H in a magnetic field of 2 and in a tube of radius 1, odd in z: finding a lower bound with a short, complete proof

An electron moves at distance r from a charge 1 fixed at the origin, and at distance ρ from the z axis. A magnetic field of strength 2 is parallel to z. In the symmetric gauge, and with spin left out, it adds 2²/8 times the squared distance from the axis. A hard wall confines it to ρ ≤ 1. E is the lowest level with angular momentum 0 about the z axis that is odd in z. In atomic units
  H = −∇²/2 + V, with V = ρ²/2 − 1/r.
A large variational calculation gives E ≈ 2.62386 (computed). The task is to prove a lower bound without a basis set.

The configurations are 0 ≤ ρ ≤ r with ρ ≤ 1. The lowest state is unique and has no nodes beyond those that its symmetry forces, so it is χ times a function of r and ρ, where χ = z. As ∇²χ = 0, ∇²(χf) = χΔf, where Δf = ∇²f + 2∇χ·∇f/χ. Then
  |∇r|² = 1, |∇ρ|² = 1, ∇r·∇ρ = ρ/r, Δr = 4/r, Δρ = 1/ρ.

The local energy of φ = χ exp(−S) is
  W = Hφ/φ = V + ΔS/2 − |∇S|²/2.
For any state ψ of this form, integration by parts gives ⟨ψ|H − W|ψ⟩ = ∫|∇ψ − ψ∇φ/φ|²/2 ≥ 0, so E ≥ inf W (Barta's inequality). Here S must be finite inside the region. It may have cusps, but no kink across a surface, which would add a delta function to W. To be checked by hand, the proof must be short, so allow at most 30 terms in the numerator of W minus a constant, as one fraction in r and ρ. Limits are for ε → 0⁺. Proved bounds are rounded outwards.

A beam search adds simple terms to S one at a time, within that limit, with constants sized from the variational calculation. At each step it keeps up to three forms of S, judged by their gap to the computed E and the length of the numerator, and in all it tries about 120. The steps below retrace the start of the winning form, and show in hindsight that all but the last fall short of the final bound. Each new term is compared with others that are picked afterwards, from those that do clearly worse, or from the best few of those that are too long for the search.

Start with S = αr + β ln(1 − ρ²), for which
  W = (2α − 1)/r − α²/2 + ρ²/2 − 2β/(1 − ρ²) + 2αβρ²/(r(1 − ρ²)) − 2(β² + β)ρ²/(1 − ρ²)².
A search over simple configurations finds a few that bound inf W from above.
  At r = 1 − ε, ρ = 1 − ε (at the wall, perpendicular to the axis), ε²W tends to C₁ = −β²/2 − β/2, which must not be negative.
  At r = 1/ε, ρ = 0 (far away, along the axis), W tends to W₁ = −α²/2 − 2β.
So inf W ≤ W₁ + 3C₁ = −α²/2 − 3β²/2 − 7β/2 = 49/24 − α²/2 − (6β + 7)²/24. Whatever the coefficients, that is at most 2.05.

Some candidates for a term γf, with all the coefficients optimized (computed):
  f | terms in the numerator | best γ | inf W
  ln(1 + ρ) | 11 | 0.20 | 2.11
  ρ⁴/(1 + r)² | 43 | no gain (meaning under about 1% of what is left to gain)
  ρ⁴/(1 + r)³ | 52 | no gain
  ρ² | 8 | 0.16 | 2.15
  ρ⁴/r² | 20 | no gain
Another candidate within the limit, rρ²/(2 + r), does better at this step. But the winning form has f = ρ², for which Δf = 4, so that S = αr + β ln(1 − ρ²) + γρ² and
  W = (2α − 1)/r + 2γ − α²/2 + ρ²/2 − 2β/(1 − ρ²) − 2βρ²/(1 − ρ²)² − (2γρ − 2βρ/(1 − ρ²))²/2 − αρ(2γρ − 2βρ/(1 − ρ²))/r.
A search over simple configurations finds a few that bound inf W from above.
  At r = 1 − ε, ρ = 1 − ε (at the wall, perpendicular to the axis), ε²W tends to C₁ = −β²/2 − β/2, which must not be negative.
  At r = 0.6, ρ = 0.6 (perpendicular to the axis), W is W₁ = −α²/2 + 15αβ/8 − 6αγ/5 − 225β²/128 + 9βγ/4 − 18γ²/25 + 10α/3 − 625β/128 + 2γ − 223/150.
  At r = 4, ρ = 0 (along the axis), W is W₂ = −α²/2 + α/2 − 2β + 2γ − 1/4.
So inf W ≤ 3W₁/5 + 2W₂/5 + C₁ = −α²/2 + 9αβ/8 − 18αγ/25 − 199β²/128 + 27βγ/20 − 54γ²/125 + 11α/5 − 2707β/640 + 2γ − 124/125, which is concave. Whatever the coefficients, that is at most 2.29.

Some candidates for a term δf, with all the coefficients optimized (computed):
  f | terms in the numerator | best δ | inf W
  ρ²/r | 18 | −0.33 | 2.45
  ρ²/(2 + r)² | 36 | −3.5 | 2.48
  ln(3 + r²) | 24 | 0.25 | 2.19
  ρ³/(1 + r) | 52 | −0.65 | 2.39
Another candidate within the limit, ρ²/(1 + r), does better at this step. But the winning form has f = ρ²/r, for which Δf = 4/r − 6ρ²/r³, so that S = αr + β ln(1 − ρ²) + γρ² + δρ²/r.
The winning form has one more term, ρ⁴/r², which raises inf W to about 2.536 (computed). But no short proof is found beyond this step, so stop here.
This step's optimum has α ≈ 0.832, β ≈ −0.868, γ ≈ 0.531 and δ ≈ −0.332. To leave room to round the coefficients, aim for E ≥ 2.43. No short proof of that is found, nor of E ≥ 2.4, so settle for E ≥ 2.3. The best bound proved along the way is E ≥ 2.4, with S = 19r/24 − 7 ln(1 − ρ²)/8 + ρ²/2 − 7ρ²/(24r), but its proof is not short enough to check by hand.

Round the coefficients to fractions one at a time, optimizing the rest again. Repeat with larger denominators, and keep the shortest proof found. With S = 4r/5 − 17 ln(1 − ρ²)/20 + ρ²/2 − 3ρ²/(10r),
  ∂S/∂r = 4/5 + 3ρ²/(10r²)
  ∂S/∂ρ = −3ρ/(5r) + ρ + 17ρ/(10(1 − ρ²)) = ρ(−6 + 27r + 6ρ² − 10rρ²)/(10r(1 − ρ²))
  ΔS = 2/r + 9ρ²/(5r³) + 2 + 17/(5(1 − ρ²)) + 17ρ²/(5(1 − ρ²)²)
Multiply W − 2.3 by D = 200r⁴(1 − ρ²)², which is positive, one part at a time:
  D(V − 2.3) = −200r³ − 460r⁴ + 400r³ρ² + 1020r⁴ρ² − 200r³ρ⁴ − 660r⁴ρ⁴ + 100r⁴ρ⁶
  DΔS/2 = 200r³ + 180rρ² + 540r⁴ − 400r³ρ² − 360rρ⁴ − 400r⁴ρ² + 200r³ρ⁴ + 180rρ⁶ + 200r⁴ρ⁴
  D|∇S|²/2 = (1 − ρ²)²(8r² + 3ρ²)² + 2ρ²(1 − ρ²)(8r² + 3ρ²)(−6 + 27r + 6ρ² − 10rρ²) + r²ρ²(−6 + 27r + 6ρ² − 10rρ²)²
    = 64r⁴ − 12r²ρ² − 27ρ⁴ + 108r³ρ² + 162rρ⁴ + 601r⁴ρ² + 24r²ρ⁴ + 54ρ⁶ − 148r³ρ⁴ − 222rρ⁶ − 476r⁴ρ⁴ − 12r²ρ⁶ − 27ρ⁸ + 40r³ρ⁶ + 60rρ⁸ + 100r⁴ρ⁶
  N = D(W − 2.3) = 180rρ² + 16r⁴ + 12r²ρ² + 27ρ⁴ − 108r³ρ² − 522rρ⁴ + 19r⁴ρ² − 24r²ρ⁴ − 54ρ⁶ + 148r³ρ⁴ + 402rρ⁶ + 16r⁴ρ⁴ + 12r²ρ⁶ + 27ρ⁸ − 40r³ρ⁶ − 60rρ⁸
Take out squares, and factors that can't be negative in any configuration:
  N = 2ρ²(3 − 5ρ²)²(5r + ρ²) + 16r²(1 − ρ²)²(ρ² − r)² + ρ²(1 − r)²(14r + 15r² + 9ρ² + 20rρ²) + r²ρ²(5 − 6r)² + ρ⁴(1 − ρ²)(2 − 3r)²(r + 2ρ²) + ρ⁴(2 + 55r + 15ρ² + rρ²)(r² − ρ²) + rρ⁴(1 − ρ²)(r + 7ρ²) + 76rρ²(1 − ρ²)³ + 2r²ρ⁸
In the final forms, every term is a product of squares and of factors that are nonnegative in the allowed ranges, so W ≥ 2.3 everywhere, and E ≥ 2.3.